From DQG towards DQG+T1+T2, one inequality at a time: CCl⁺, (8e, 7o)

The bond length is set to 1.54 Å. H is the Coulomb Hamiltonian of 8 electrons in the 7 natural orbitals of a ¹A₁ CASSCF/cc-pVDZ solution, with 7 inner orbitals (5 a₁, 1 b₁, 1 b₂) kept full. This finite model is defined by its integrals in double precision, and its lower bounds say nothing about the continuum.

Orbitals (C2v labels; main atomic weights):
1 (a₁): σ; Cl 3p 60%, C 2s 20%
2 (b₁), 3 (b₂): π; Cl 3p 80%, C 2p 19%
4 (a₁): σ on C; C 2s 64%, C 2p 32%
5 (b₁), 6 (b₂): π*; C 2p 79%, Cl 3p 19%
7 (a₁): σ*; C 2p 39%, Cl 3p 33%

The determinant Φ with occupations |2222000⟩ lies at −496.9023 hartree. E is H's lowest singlet eigenvalue, in millihartree (mEh) from there, and −E will be called the correlation energy. Starting from the DQG lower bound, how much does each short violated inequality of type T1 or T2 buy?

Energy bounds are rounded outwards (lower ones down, upper ones up). The gaps and percentages that follow come from the printed numbers.

⟨H⟩ is linear in the one- and two-electron density matrices (the moments), so its minimum under conditions that every state obeys is a lower bound, here certified in interval arithmetic. The minimizing moments are called the optimum. With annihilators a, occupations n = a†a and their total N, ⟨B†B⟩ ≥ 0 for any linear combination B of monomials aa (D), a†a† (Q) or a†a (G). For aaa (T1) or a†aa (T2), the three-electron terms cancel in ⟨B†B + BB†⟩ ≥ 0. The moments are spin-invariant, and obey the sum rules ⟨X(N − 8)⟩ = ⟨XS_z⟩ = 0 for X = 1 or a†a.

Full CI (142 ¹A₁ functions) gives a state Ψ with the leading weights |2222000⟩ 0.921, |2112110⟩ 0.013, |2220200⟩ 0.011, |2220020⟩ 0.011, |2022200⟩ 0.0067, |2202020⟩ 0.0067 and occupations 1.974, 1.959, 1.959, 1.943, 0.067, 0.067, 0.032. Ψ proves E ≤ −102.234 and is numerically exact, so a lower bound's gap to that is its own slack. DQG gives E ≥ −110.45, a gap of 8.0% of the correlation energy, and DQG+T1+T2 gives E ≥ −102.810 (0.56%, in 0.5 s). Each step below finds a few monomials that expose a violation in the last optimum, imposes the condition on all their combinations (a small block of its matrix), and minimizes again. Progress is given as a share of the way from DQG to DQG+T1+T2. Moments are uncertified, and those of the DQG optimum include the occupations 1.970, 1.951, 1.951, 1.932, 0.079, 0.079, 0.039.

Step 1. The optimum violates T1 on orbitals 3 [π], 4 [σ on C], 5, 6 [π*] and 7 [σ*]. Take B₁ = a₇↓a₅↑a₃↑ and B₂ = a₆↑a₅↑a₄↓ (braces are anticommutators).
rounded mean of | Ψ | DQG
{B₁†, B₁} = n₃↑n₅↑n₇↓ + (1−n₃↑)(1−n₅↑)(1−n₇↓) = 1 − n₃↑ − n₅↑ − n₇↓ + n₃↑n₅↑ + n₃↑n₇↓ + n₅↑n₇↓ | 0.016 | 0.019
{B₂†, B₂} = n₄↓n₅↑n₆↑ + (1−n₄↓)(1−n₅↑)(1−n₆↑) | 0.006 | −0.001
{B₁†, B₂} = [n₅↑ + (1−n₅↑)]a†₃↑a†₇↓a₆↑a₄↓ = a†₃↑a†₇↓a₆↑a₄↓ | 0.007 | 0.009
The last column's −0.001 for B₂ is already impossible, and the cross term makes it worse. For B = B₁ − 2B₂, ⟨B†B + BB†⟩ = 0.019 − 4×0.001 − 4×0.009 = −0.021, against 0.012 in Ψ. Then E ≥ −110.22, up by 0.23, and 3.0% of the way.

Step 2. The optimum violates T2 on orbitals 1 [σ], 4 [σ on C] and 7 [σ*]. Take B₁ = a†₄↓a₇↑a₁↑ and B₂ = a†₁↓a₇↑a₁↑.
rounded mean of | Ψ | after step 1
{B₁†, B₁} = n₁↑(1−n₄↓)n₇↑ + (1−n₁↑)n₄↓(1−n₇↑) = n₄↓ − n₁↑n₄↓ + n₁↑n₇↑ − n₄↓n₇↑ | 0.0021 | 0.0008
{B₂†, B₂} = n₁↑(1−n₁↓)n₇↑ + (1−n₁↑)n₁↓(1−n₇↑) | 0.0020 | 0.0005
{B₁†, B₂} = −[n₁↑n₇↑ − (1−n₁↑)(1−n₇↑)]a†₁↓a₄↓ = (1 − n₁↑ − n₇↑)a†₁↓a₄↓ | −0.0016 | −0.0026
In the last column the cross term's size exceeds the Cauchy–Schwarz limit √(0.0008×0.0005) = 0.0006. For B = B₁ + B₂, ⟨B†B + BB†⟩ = 0.0008 + 0.0005 − 2×0.0026 = −0.0039, against 0.0009 in Ψ. Then E ≥ −110.10, up by 0.12, and 4.6% of the way.

Step 3. The optimum violates T1 on orbitals 1 [σ], 4 [σ on C] and 5, 6 [π*]. Take B₁ = a₆↑a₅↑a₁↓ and B₂ = a₆↑a₅↑a₄↓.
rounded mean of | Ψ | after step 2
{B₁†, B₁} = n₁↓n₅↑n₆↑ + (1−n₁↓)(1−n₅↑)(1−n₆↑) = 1 − n₁↓ − n₅↑ − n₆↑ + n₁↓n₅↑ + n₁↓n₆↑ + n₅↑n₆↑ | 0.0100 | 0.0143
{B₂†, B₂} = n₄↓n₅↑n₆↑ + (1−n₄↓)(1−n₅↑)(1−n₆↑) | 0.0059 | 0.0031
{B₁†, B₂} = [n₅↑n₆↑ − (1−n₅↑)(1−n₆↑)]a†₁↓a₄↓ = −(1 − n₅↑ − n₆↑)a†₁↓a₄↓ | −0.0034 | −0.0094
In the last column the cross term's size exceeds the Cauchy–Schwarz limit √(0.0143×0.0031) = 0.0067. For B = B₁ + 2B₂, ⟨B†B + BB†⟩ = 0.0143 + 4×0.0031 − 4×0.0094 = −0.0109, against 0.0200 in Ψ. Then E ≥ −109.95, up by 0.15, and 6.5% of the way.

Step 4. The optimum violates T1 on orbitals 2, 3 [π], 4 [σ on C], 5, 6 [π*] and 7 [σ*]. Take B₁ = a₄↑a₃↑a₂↓, B₂ = a₇↑a₆↑a₂↓ and B₃ = a₆↑a₅↓a₄↑.
rounded mean of | Ψ | after step 3
{B₁†, B₁} = n₂↓n₃↑n₄↑ + (1−n₂↓)(1−n₃↑)(1−n₄↑) = 1 − n₂↓ − n₃↑ − n₄↑ + n₂↓n₃↑ + n₂↓n₄↑ + n₃↑n₄↑ | 0.9383 | 0.9358
{B₂†, B₂} = n₂↓n₆↑n₇↑ + (1−n₂↓)(1−n₆↑)(1−n₇↑) | 0.0141 | 0.0154
{B₃†, B₃} = n₄↑n₅↓n₆↑ + (1−n₄↑)(1−n₅↓)(1−n₆↑) | 0.0078 | 0.0047
{B₁†, B₂} = [n₂↓ + (1−n₂↓)]a†₃↑a†₄↑a₇↑a₆↑ = a†₃↑a†₄↑a₇↑a₆↑ | 0.0260 | 0.0279
{B₁†, B₃} = [n₄↑ + (1−n₄↑)]a†₂↓a†₃↑a₆↑a₅↓ = a†₂↓a†₃↑a₆↑a₅↓ | −0.0607 | −0.0676
{B₂†, B₃} = −[n₆↑ + (1−n₆↑)]a†₂↓a†₇↑a₅↓a₄↑ = −a†₂↓a†₇↑a₅↓a₄↑ | −0.0068 | −0.0089
For B = B₁ + 4B₂ + 11B₃, the last column gives ⟨B†B + BB†⟩ = 0.9358 + 16×0.0154 + 121×0.0047 + 8×0.0279 − 22×0.0676 − 88×0.0089 = −0.2963, against 0.3819 in Ψ. Then E ≥ −109.95, with no visible gain.

Step 5. The optimum violates T2 on orbitals 2, 3 [π] and 5, 6 [π*]. Take B₁ = a†₆↓a₅↑a₃↑, B₂ = a†₆↓a₆↑a₂↑ and B₃ = a†₅↓a₆↑a₃↑.
rounded mean of | Ψ | after step 4
{B₁†, B₁} = n₃↑n₅↑(1−n₆↓) + (1−n₃↑)(1−n₅↑)n₆↓ = n₆↓ + n₃↑n₅↑ − n₃↑n₆↓ − n₅↑n₆↓ | 0.0318 | 0.0335
{B₂†, B₂} = n₂↑n₆↑(1−n₆↓) + (1−n₂↑)(1−n₆↑)n₆↓ | 0.0133 | 0.0143
{B₃†, B₃} = n₃↑(1−n₅↓)n₆↑ + (1−n₃↑)n₅↓(1−n₆↑) | 0.0129 | 0.0090
{B₁†, B₂} = [(1−n₆↓) + n₆↓]a†₃↑a†₅↑a₆↑a₂↑ = a†₃↑a†₅↑a₆↑a₂↑ | −0.0156 | −0.0185
{B₁†, B₃} = −[n₃↑ + (1−n₃↑)]a†₅↑a†₅↓a₆↓a₆↑ = −a†₅↑a†₅↓a₆↓a₆↑ | −0.0137 | −0.0148
{B₂†, B₃} = −[n₆↑ + (1−n₆↑)]a†₂↑a†₅↓a₆↓a₃↑ = −a†₂↑a†₅↓a₆↓a₃↑ | 0.0006 | 0.0022
For B = B₁ + B₂ + B₃, the last column gives ⟨B†B + BB†⟩ = 0.0335 + 0.0143 + 0.0090 − 2×0.0185 − 2×0.0148 + 2×0.0022 = −0.0054, against 0.0006 in Ψ. Then E ≥ −109.90, up by 0.05, and 7.2% of the way.

Step 6. The optimum violates T1 on orbitals 1 [σ], 2, 3 [π], 4 [σ on C] and 5, 6 [π*]. Take B₁ = a₄↓a₃↑a₂↑, B₂ = a₆↑a₅↑a₁↓ and B₃ = a₆↑a₅↑a₄↓, with {B₁†, B₂} = 0.
rounded mean of | Ψ | after step 5
{B₁†, B₁} = n₂↑n₃↑n₄↓ + (1−n₂↑)(1−n₃↑)(1−n₄↓) = 1 − n₂↑ − n₃↑ − n₄↓ + n₂↑n₃↑ + n₂↑n₄↓ + n₃↑n₄↓ | 0.9365 | 0.9323
{B₂†, B₂} = n₁↓n₅↑n₆↑ + (1−n₁↓)(1−n₅↑)(1−n₆↑) | 0.0100 | 0.0140
{B₃†, B₃} = n₄↓n₅↑n₆↑ + (1−n₄↓)(1−n₅↑)(1−n₆↑) | 0.0059 | 0.0038
{B₁†, B₃} = [n₄↓ + (1−n₄↓)]a†₂↑a†₃↑a₆↑a₅↑ = a†₂↑a†₃↑a₆↑a₅↑ | −0.0476 | −0.0448
{B₂†, B₃} = [n₅↑n₆↑ − (1−n₅↑)(1−n₆↑)]a†₁↓a₄↓ = −(1 − n₅↑ − n₆↑)a†₁↓a₄↓ | −0.0034 | −0.0073
For B = B₁ + 6B₂ + 13B₃, the last column gives ⟨B†B + BB†⟩ = 0.9323 + 36×0.0140 + 169×0.0038 − 26×0.0448 − 156×0.0073 = −0.2251, against 0.5256 in Ψ. Then E ≥ −109.59, up by 0.31, and 11% of the way.

Step 7. The optimum violates T2 on orbitals 1 [σ], 4 [σ on C] and 7 [σ*]. Take B₁ = a†₁↓a₇↑a₄↑ and B₂ = a†₄↓a₇↑a₁↑.
rounded mean of | Ψ | after step 6
{B₁†, B₁} = (1−n₁↓)n₄↑n₇↑ + n₁↓(1−n₄↑)(1−n₇↑) = n₁↓ − n₁↓n₄↑ − n₁↓n₇↑ + n₄↑n₇↑ | 0.0261 | 0.0315
{B₂†, B₂} = n₁↑(1−n₄↓)n₇↑ + (1−n₁↑)n₄↓(1−n₇↑) | 0.0021 | 0.0012
{B₁†, B₂} = −[n₇↑ + (1−n₇↑)]a†₄↑a†₄↓a₁↓a₁↑ = −a†₄↑a†₄↓a₁↓a₁↑ | −0.0062 | −0.0085
In the last column the cross term's size exceeds the Cauchy–Schwarz limit √(0.0315×0.0012) = 0.0061. For B = B₁ + 3B₂, ⟨B†B + BB†⟩ = 0.0315 + 9×0.0012 − 6×0.0085 = −0.0087, against 0.0078 in Ψ. Then E ≥ −109.55, up by 0.04, and 12% of the way.

Step 8. The optimum violates T1 on orbitals 1 [σ], 3 [π], 4 [σ on C], 6 [π*] and 7 [σ*]. Take B₁ = a₆↓a₄↑a₁↑ and B₂ = a₇↑a₃↓a₁↑.
rounded mean of | Ψ | after step 7
{B₁†, B₁} = n₁↑n₄↑n₆↓ + (1−n₁↑)(1−n₄↑)(1−n₆↓) = 1 − n₁↑ − n₄↑ − n₆↓ + n₁↑n₄↑ + n₁↑n₆↓ + n₄↑n₆↓ | 0.0166 | 0.0169
{B₂†, B₂} = n₁↑n₃↓n₇↑ + (1−n₁↑)(1−n₃↓)(1−n₇↑) | 0.0040 | 0.0036
{B₁†, B₂} = [n₁↑ + (1−n₁↑)]a†₄↑a†₆↓a₇↑a₃↓ = a†₄↑a†₆↓a₇↑a₃↓ | 0.0068 | 0.0087
In the last column the cross term's size exceeds the Cauchy–Schwarz limit √(0.0169×0.0036) = 0.0078. For B = B₁ − 2B₂, ⟨B†B + BB†⟩ = 0.0169 + 4×0.0036 − 4×0.0087 = −0.0035, against 0.0054 in Ψ. Then E ≥ −109.54, up by 0.01, and 12% of the way.

Some later steps, taken in the same way:
step | type | the block's lowest eigenvalue | E ≥ | of the way | gap over −E
10 | T1 | −0.0018 | −109.50 | 12% | 7.1%
15 | T2 | −0.00071 | −109.32 | 15% | 6.9%
20 | T2 | −0.0010 | −109.27 | 15% | 6.9%
30 | T2 | −0.00052 | −108.83 | 21% | 6.5%
40 | T2 | −0.00061 | −108.63 | 24% | 6.3%

At step 10, withdrawing the block of step 1, 2, 3, 4, 5, 6, 7 or 8 would cost under 0.01, 0.04, under 0.01, under 0.01, under 0.01, 0.25, 0.04 or 0.03 mEh. After step 40, the whole matrices still have an eigenvalue of −0.0065 in T1 and −0.011 in T2.